The fifth heavy-hole miniband of a GaAs/AlGaAs superlattice with eight layers in 19.5 nm

At zero in-plane momentum, a heavy hole's envelope u(z) has H = −(d/dz) p (d/dz) + V, with p = (38.1/m) meV nm² for a relative mass m. These model layers repeat without end:

layer | material | d (nm) | V (meV) | m
1 | Al0.2Ga0.8As | 2.5 | 100 | 0.37
2 | GaAs | 3.5 | 0 | 0.35
3 | Al0.2Ga0.8As | 0.8 | 100 | 0.37
4 | GaAs | 3 | 0 | 0.35
5 | Al0.2Ga0.8As | 1.2 | 100 | 0.37
6 | GaAs | 3 | 0 | 0.35
7 | Al0.2Ga0.8As | 2 | 100 | 0.37
8 | GaAs | 3.5 | 0 | 0.35

Enclose miniband 5 for all Bloch vectors, in meV.

All bounds are rounded outwards (lower ones down, upper ones up). Widths, gaps and percentages come from the printed bounds.

A free (Neumann) cut lets u jump, so it can only lower the levels. A hard (Dirichlet) one forces u = 0, and can only raise them. Neither leaves any dependence on the Bloch vector. Cutting all eight interfaces leaves boxes with levels V + p(jπ/d)², from j = 0 if free and j = 1 if hard. Here p ≈ 102.973, 108.857, 102.973, 108.857, 102.973, 108.857, 102.973, 108.857 and pπ²/d² ≈ 162.6, 87.70, 1588, 119.4, 705.8, 119.4, 254.1, 87.70. Rounded outwards, the free levels start 0, 0, 0, 0, 87, 87 and the hard ones 88, 88, 120, 120, 263, 351.

Cutting through the middles of layers 1, 3, 5 and 7 leaves four wells.

between layers | lowest free levels ≥ | lowest hard levels ≤
1 and 3 | 21.1, 93.5, 207.2 | 46.2, 180.8
3 and 5 | 20.7, 111.5 | 68.2, 272.4
5 and 7 | 26.6, 109.1 | 55.8, 220.3
7 and 1 | 26.7, 94.4 | 39.3, 153.1, 330.5

Sorted, these put miniband 5 in [93.5, 153.1] and miniband 6 above 94.4, which doesn't separate them.

Each level is certified by a count. A layer's solution with end values u and w gives ⟨H − E⟩ = a(u² + w²) − 2buw, where q = √(|E − V|/p), a = pq cot qd and b = pq/sin qd (hyperbolic if E < V). Adding these forms gives an exact Schur complement, a cyclic matrix in which neighbouring interfaces couple by −b (the last by +b if u is antiperiodic). So the levels below E number Σ ⌊qd/π⌋, over layers with E > V, plus that matrix's negative pivots (Wittrick–Williams).

By Floquet theory the bottom of miniband 5 is the fifth periodic level. At E = 99.7, with p and q unrounded in the later columns:

layer | E − V | q | qd | a | b
1 | −0.3 | 0.0540 | 0.135 | 41.44 | 41.06
2 | 99.7 | 0.9570 | 3.350 | 493.70 | −504.57
3 | −0.3 | 0.0540 | 0.043 | 128.80 | 128.68
4 | 99.7 | 0.9570 | 2.871 | −375.63 | 389.80
5 | −0.3 | 0.0540 | 0.065 | 85.93 | 85.75
6 | 99.7 | 0.9570 | 2.871 | −375.63 | 389.80
7 | −0.3 | 0.0540 | 0.108 | 51.69 | 51.39
8 | 99.7 | 0.9570 | 3.350 | 493.70 | −504.57

From the interface before layer 1, the diagonal is 535.14, 535.14, 622.50, −246.83, −289.70, −289.70, −323.94, 545.39 and the corner entry 504.57. These rounded entries have pivots 535, 532, 144, −362, 130, −346, 115, 0.0029, of the same signs as the exact ones, so the count is 2 + 2 = 4 and the bottom is above 99.7.

The top of miniband 5 is the fifth antiperiodic level. At E = 108.3:

layer | E − V | q | qd | a | b
1 | 8.3 | 0.2839 | 0.710 | 34.03 | 44.86
2 | 108.3 | 0.9974 | 3.491 | 297.97 | −317.14
3 | 8.3 | 0.2839 | 0.227 | 126.50 | 129.83
4 | 108.3 | 0.9974 | 2.992 | −721.94 | 730.06
5 | 8.3 | 0.2839 | 0.341 | 82.46 | 87.49
6 | 108.3 | 0.9974 | 2.992 | −721.94 | 730.06
7 | 8.3 | 0.2839 | 0.568 | 45.83 | 54.36
8 | 108.3 | 0.9974 | 3.491 | 297.97 | −317.14

From the interface before layer 1, the diagonal is 332.00, 332.00, 424.47, −595.44, −639.48, −639.48, −676.11, 343.80 and the corner entry −317.14. These rounded entries have pivots 332, 326, 116, −741, 79.9, −735, 48.8, −0.28, of the same signs as the exact ones, so the count is 2 + 3 = 5 and the top is below 108.3.

Bisecting on the same count gives the levels for each choice of cut:

cut at | bottom ≥ | top ≤ | excess over the last row's width | time
every interface | 87 | 263 | 1954% | –
every barrier | 93.5 | 153.1 | 595% | 0.4 s
middle of layer 1 only | 99.5 | 113.4 | 62% | 61 ms on average
middle of layer 2 only | 58.8 | 111.6 | 516% | –
middle of layer 3 only | 97.1 | 109.6 | 46% | –
middle of layer 4 only | 54.1 | 113.4 | 592% | –
middle of layer 5 only | 99.65 | 108.35 | 1.5% | –
middle of layer 6 only | 57.2 | 113.4 | 556% | –
middle of layer 7 only | 98.2 | 109.7 | 34% | –
middle of layer 8 only | 54.1 | 109.8 | 550% | –
no cut | 99.70 | 108.27 | – | 61 ms

The free cut in layer 3 loses about 2.6 at the bottom. Adding γu² just after it and subtracting γu² just before it changes nothing in the uncut crystal, but makes the bound 99.02 at γ = −15, 99.70 at γ = −30 and 96.33 at γ = −60 meV nm. These γ are chosen from the uncut crystal's edge state, as about half, once and twice its p(du/dz)/u ≈ −29.8 there.

With no cut, the bottom is also at most 99.71 and the top at least 108.26, so the width lies in [8.55, 8.57]. Miniband 4 ends in [53.97, 53.98], so the gap below lies in [45.72, 45.74]. Miniband 6 starts in [113.37, 113.38], so the gap above lies in [5.10, 5.12].